Is there a gap in a chain of 4 species with biased exchange?

Each site of an infinite chain has the states |0⟩, |1⟩, |2⟩, |3⟩, and H = Σhᵢ, where hᵢ acts on 2 consecutive sites as P₁ + P₂ + P₃ + 2P₄ + P₅ + 2P₆ + (1/4)P₇, with orthogonal projectors on
P₁: |01⟩ − 2|10⟩
P₂: |02⟩ − 2|20⟩
P₃: 2|03⟩ − 3|30⟩
P₄: |12⟩ − 2|21⟩
P₅: |13⟩ − 3|31⟩
P₆: |23⟩ − 3|32⟩
P₇: |11⟩
Bound Δ, the infimum of the positive spectrum over all finite defects and domain walls between zero-energy states.

All bounds are rounded outwards (lower ones down, upper ones up). The percentage after “at least” comes from the printed bounds, and is rounded down.

The moves conserve the counts N(1), N(2) and N(3). Up to period 3, the repeating patterns on which no term acts are 0, 2 and 3.

Upper bounds. H maps a finite defect in such patterns only to other shapes and positions of it, and any positive level among these is at least Δ (z is the Bloch phase per step, tried at ±1). A search of hundreds of defects for low levels gave these examples:
- …222 1 222… only hops, in steps of 1. On it 5H = 10 − 4z − 4z⁻¹. At z = 1 this is 2/5.
- …000 1 000… only hops, in steps of 1. On it 5H = 5 − 2z − 2z⁻¹. At z = 1 this is 1/5.
- …000 3 000… only hops, in steps of 1. On it 13H = 13 − 6z − 6z⁻¹. At z = 1 this is 1/13.

On 3 sites, h₁+h₂ splits the strings on which it acts into connected classes. Those with the lowest nonzero levels are:
001 010 100 (and 2 more with this spectrum): [[1,−2,0], [−2,5,−2], [0,−2,4]]/5, eigenvalues 0, 3/5, 7/5
003 030 300 (and 1 more with this spectrum): [[4,−6,0], [−6,13,−6], [0,−6,9]]/13, eigenvalues 0, 7/13, 19/13
011 101 110: [[9,−8,0], [−8,20,−8], [0,−8,21]]/20, characteristic polynomial 400x³ − 1000x² + 661x − 93, eigenvalues 0.192, 0.804, 1.50
013 031 103 130 301 310: [[39,−39,−52,0,0,0], [−39,157,0,0,−60,0], [−52,0,144,−60,0,0], [0,0,−60,103,0,−39], [0,−60,0,0,116,−52], [0,0,0,−39,−52,221]]/130, characteristic polynomial x(x − 2)(650x² − 1300x + 497)², eigenvalues 0, 0.515 (×2), 1.49 (×2), 2
023 032 203 230 302 320: [[26,−39,−26,0,0,0], [−39,137,0,0,−30,0], [−26,0,72,−30,0,0], [0,0,−30,58,0,−39], [0,−30,0,0,58,−26], [0,0,0,−39,−26,169]]/65, eigenvalues 0, 0.515, 0.701, 1.49, 2.41, …
111: 1/2
112 121 211: [[13,−16,0], [−16,40,−16], [0,−16,37]]/20, characteristic polynomial 400x³ − 1800x² + 1969x − 322, eigenvalues 0.198, 1.41, 2.90
113 131 311: [[7,−6,0], [−6,20,−6], [0,−6,23]]/20, characteristic polynomial 400x³ − 1000x² + 689x − 107, eigenvalues 0.219, 0.863, 1.42

Lower bounds. Let εₘ be the least nonzero level of m consecutive terms with open ends. Terms more than 1 apart commute, so their products are ≥ 0, and ‖h‖ ≤ 2. Squaring the block and adding its translates, as Knabe did, then gives Δ ≥ (mεₘ − 2)/(m − 1), which no length below makes positive. A semidefinite program also finds a γ for which H² − γH splits into positive m-term pieces and positive distant products, so Δ ≥ γ.
m | largest matrix | εₘ ≥ | in the class of | unknowns in the program | γ | seconds
2 | 6 | 0.1923 | 011 | 7 | 0.0769230 | 0.08
3 | 24 | 0.1560 | 0112 | – | not run | 0.04
4 | 60 | 0.1425 | 00112 | – | not run | 0.09
5 | 180 | 0.1335 | 001122 | – | not run | 0.4

A short certificate, checked exactly, is M = {h₁,h₂} + ΣᵢΣ_P aᵢ(P) g(P) Pᵢ ≥ 0, where h = Σg(P) P:
projector | g | a₁, a₂ | g − Σa
P₁, P₂ | 1 | 2/3, 10/39 | 1/13
P₃ | 1 | 6/13, 6/13 | 1/13
P₄, P₆ | 2 | 1/2, 37/26 | 1/13
P₅ | 1 | 1/3, 23/39 | 1/13
P₇ | 1/4 | 1/10, 19/260 | 1/13
The anticommutators have total weight 1 at distance 1, as in H², and farther terms commute and have products ≥ 0. So the translates of M add up to at most H² − (1/13)H, and Δ ≥ 1/13. On the tightest classes of connected states on which a term acts, M is
001 010 100 (and 2 more with this spectrum): [[50,−178,156], [−178,642,−572], [156,−572,520]]/975, characteristic polynomial x(24375x² − 30300x + 224), eigenvalues 0, 0.00744, 1.24
003 030 300 (and 1 more with this spectrum): [[24,−60,36], [−60,150,−90], [36,−90,54]]/169, eigenvalues 0 (×2), 228/169
011 101 110: eigenvalues 0.00116, 0.309, 1.48
012 021 102 120 201 210: [[841,−1422,−494,156,312,0], [−1422,2974,312,0,−962,156], [−494,312,882,−568,0,312], [156,0,−568,1019,312,−1638], [312,−962,0,312,882,−1036], [0,156,312,−1638,−1036,3476]]/975, eigenvalues 0, 0.00744, 0.209, 1.24, 3.85, …
013 031 103 130 301 310: eigenvalues 0, 0.00436, 0.0248, 1.45, 1.53, …
023 032 203 230 302 320: eigenvalues 0, 0.0149, 0.0237, 1.54, 4.08, …
112 121 211: eigenvalues 0.00625, 0.657, 5.51
113 131 311: eigenvalues 0.0118, 0.372, 1.26
122 212 221: [[65,−234,208], [−234,861,−786], [208,−786,740]]/325, characteristic polynomial x(8125x² − 41650x + 1953), eigenvalues 0, 0.0473, 5.08
133 313 331: [[130,−507,351], [−507,2102,−1743], [351,−1743,2070]]/3900, eigenvalues 0, 0.0963, 1.01

The certificate meets the last defect's level, so Δ = 1/13 exactly. The level ε₅ exceeds Δ by at least 73%.